A moment hierarchy for spins 2 on a heptagonal prism

All 14 sites have spin s = 2. H = Σ J Sᵢ·Sⱼ over 21 bonds:
J = 2 on 1–8, 2–9, 3–10, 4–11, 5–12, 6–13, 7–14
J = 1 on 1–2, 1–7, 2–3, 3–4, 4–5, 5–6, 6–7, 8–9, 8–14, 9–10, 10–11, 11–12, 12–13, 13–14
It has 6.1×10⁹ states and 28 site symmetries. Enclose its ground-state energy E₀.

Bounds are rounded outwards (lower ones down, upper ones up), and μ is rounded up. Gaps and percentages come from the printed bounds.

Luttinger–Tisza. The matrix J has det(x − J) = x(x − 4)(x³ + 7x² + 14x + 7)²(x³ − 5x² + 6x − 1)². Its lowest eigenvalue is about −3.8019 (2-fold), so J + μ ⪰ 0 for μ = 3.802. Then H + ½Σ μSᵢ² is a sum of squares, and E₀ ≥ −½Σ μ s(s+1) = −½(14×3.802×6) ≥ −159.69. With s² instead, unentangled states have ⟨H⟩ ≥ −106.46.

Or split H into solvable pieces and their symmetry images, and add up the minima. S(A) sums the spins on the sites A:
  S(1,9)·S(2,8) ≥ −4×(4 + 1) = −20 [7 images]
Pairs in several pieces get their full J: 2×1 = 2 on 1–8 (and pairs equivalent by symmetry). So E₀ ≥ −7×20 = −140. Luttinger–Tisza's optimum would make S(1,9)·S(2,8) ≈ −22.8, below its minimum.

From above, couple spins of sizes a and b to c (a ⊗ b → c), step by step. In a coupled state Sᵢ acts as gᵢS(A) (projection theorem), with g = 1 at first. Joining A to B adds the energy K times the product S(A)·S(B), where K = Σ J gᵢgⱼ over the bonds between them:
  Align S(1,14) to 4: g = 1/2.
  Align S(2,8) to 4: g = 1/2.
  Align S(3,9) to 4: g = 1/2.
  Align S(4,10) to 4: g = 1/2.
  Align S(5,11) to 4: g = 1/2.
  Align S(7,13) to 4: g = 1/2.
  S(5,11) with S₁₂, 4 ⊗ 2 → 2: product (6 − 20 − 6)/2 = −10, K = 2×(1/2) + 1×(1/2) = 1.5, energy −15; g scales by (20 − 10)/6 = 5/3 and −2/3.
  S₆ with S(7,13), 2 ⊗ 4 → 2: product (6 − 6 − 20)/2 = −10, K = 1×(1/2) + 2×(1/2) = 1.5, energy −15; g scales by (6 − 10)/6 = −2/3 and 5/3.
  S(1,14) with S(6,7,13), 4 ⊗ 2 → 2: product (6 − 20 − 6)/2 = −10, K = 2×1×(1/2)×(5/6) + 2×(1/2)×(5/6) = 5/3, energy −50/3; g scales by (20 − 10)/6 = 5/3 and −2/3.
  S(4,10) with S(5,11,12), 4 ⊗ 2 → 2: product (6 − 20 − 6)/2 = −10, K = 2×1×(1/2)×(5/6) + 2×(1/2)×(5/6) = 5/3, energy −50/3; g scales by (20 − 10)/6 = 5/3 and −2/3.
  S(1,6,7,13,14) with S(2,8), 2 ⊗ 4 → 2: product (6 − 6 − 20)/2 = −10, K = 2×1×(1/2)×(5/6) + 2×(1/2)×(5/6) = 5/3, energy −50/3; g scales by (6 − 10)/6 = −2/3 and 5/3.
  S(1,2,6,7,8,13,14) with S(4,5,10,11,12), 2 ⊗ 2 → 4: product (20 − 6 − 6)/2 = 4, K = 1×(−5/9)×(−8/27) + 1×(10/27)×(4/9) = 80/243, energy 320/243; g scales by 1/2 and 1/2.
  S(1,2,4…8,10…14) with S(3,9), 4 ⊗ 4 → 0: product (0 − 20 − 20)/2 = −20, K = 4×1×(5/12)×(1/2) + 2×2×(5/12)×(1/2) = 5/3, energy −100/3.
So E₀ ≤ −2×15 − 3×50/3 + 320/243 − 100/3 < −112.01, with S = 0.

Matrix-product states of spin 0 keeping 10, 30, 100 and 300 multiplets (14 s) certify E₀ ≤ −123.56, −124.59, −124.62 and −124.62. From below, minimize ⟨H⟩ over moments that obey ⟨O†O⟩ ≥ 0 for O in a growing span of operators, and two commutator conditions that any ground state meets. Quadratics are Sᵢ·Sⱼ, Sᵢ×Sⱼ and the symmetric traceless tensors SᵢᵃSⱼᵇ (also with i = j). Gaps are relative to the best trial energy, −124.62:
  the identity and the 14 spins, which is Luttinger–Tisza with the best μ (7 moments, <0.1 s): E₀ ≥ −159.69, gap 28%
  + quadratics on the 21 bonds (58 moments, <0.1 s): E₀ ≥ −126.45, gap 1.5%
  + quadratics on 49 pairs within distance 2 (148 moments, 0.2 s): E₀ ≥ −126.05, gap 1.1%
  + quadratics on all 91 pairs (194 moments, 0.4 s): E₀ ≥ −125.91, gap 1.0%
  + ⟨[H, Sᵢ·Sⱼ×Sₖ]⟩ = 0 (194 moments, 0.2 s): E₀ ≥ −125.87, gap 1.0%
  + ⟨[O†, [H, O]]⟩ ≥ 0 (194 moments, 0.7 s): E₀ ≥ −125.57, gap 0.76%
  + Sᵢ(Sⱼ·Sₖ) and Sᵢ·Sⱼ×Sₖ on connected sites (725 moments, 2 s): E₀ ≥ −124.82, gap 0.16%
So −8.916 ≤ E₀/14 ≤ −8.901. Entanglement gains at least −106.46 + 124.62 = 18.16, and the enclosure's width, 0.2, is 1.1% of that.

The quadratics gain 33.78 in reaching −125.91. That bound falls to −128.22 (7% of the gain lost) without Sᵢ·Sⱼ, falls to −148.50 (67% of the gain lost) without Sᵢ×Sⱼ and barely changes without the tensors.

Uncertified mean ⟨Sᵢ·Sⱼ⟩ in the last relaxation (trial state in brackets):
  distance 1: −3.83 (−3.82) on 14 pairs like 1–2, −5.08 (−5.08) on 7 pairs like 1–8
  distance 2: 2.16 (2.14) on 14 pairs like 1–3, 3.42 (3.41) on 14 pairs like 1–9
  distance 3: −0.75 (−0.74) on 14 pairs like 1–4, −2.19 (−2.17) on 14 pairs like 1–10
  distance 4: 0.73 (0.72) on 14 pairs like 1–11
The pieces' gap of 12% arises as the trial state's unrounded correlations give S(1,9)·S(2,8) ≈ −17.8 against −20.

With ⟨H⟩ at most the trial energy, quadratics and commutators certify that in any ground state ⟨Sᵢ·Sⱼ⟩, averaged over the 14 pairs like 1–2, is in [−3.94, −3.71], out of [−6, 4]. Likewise S(S+1) ≤ 3.5, so the total spin is at most 1.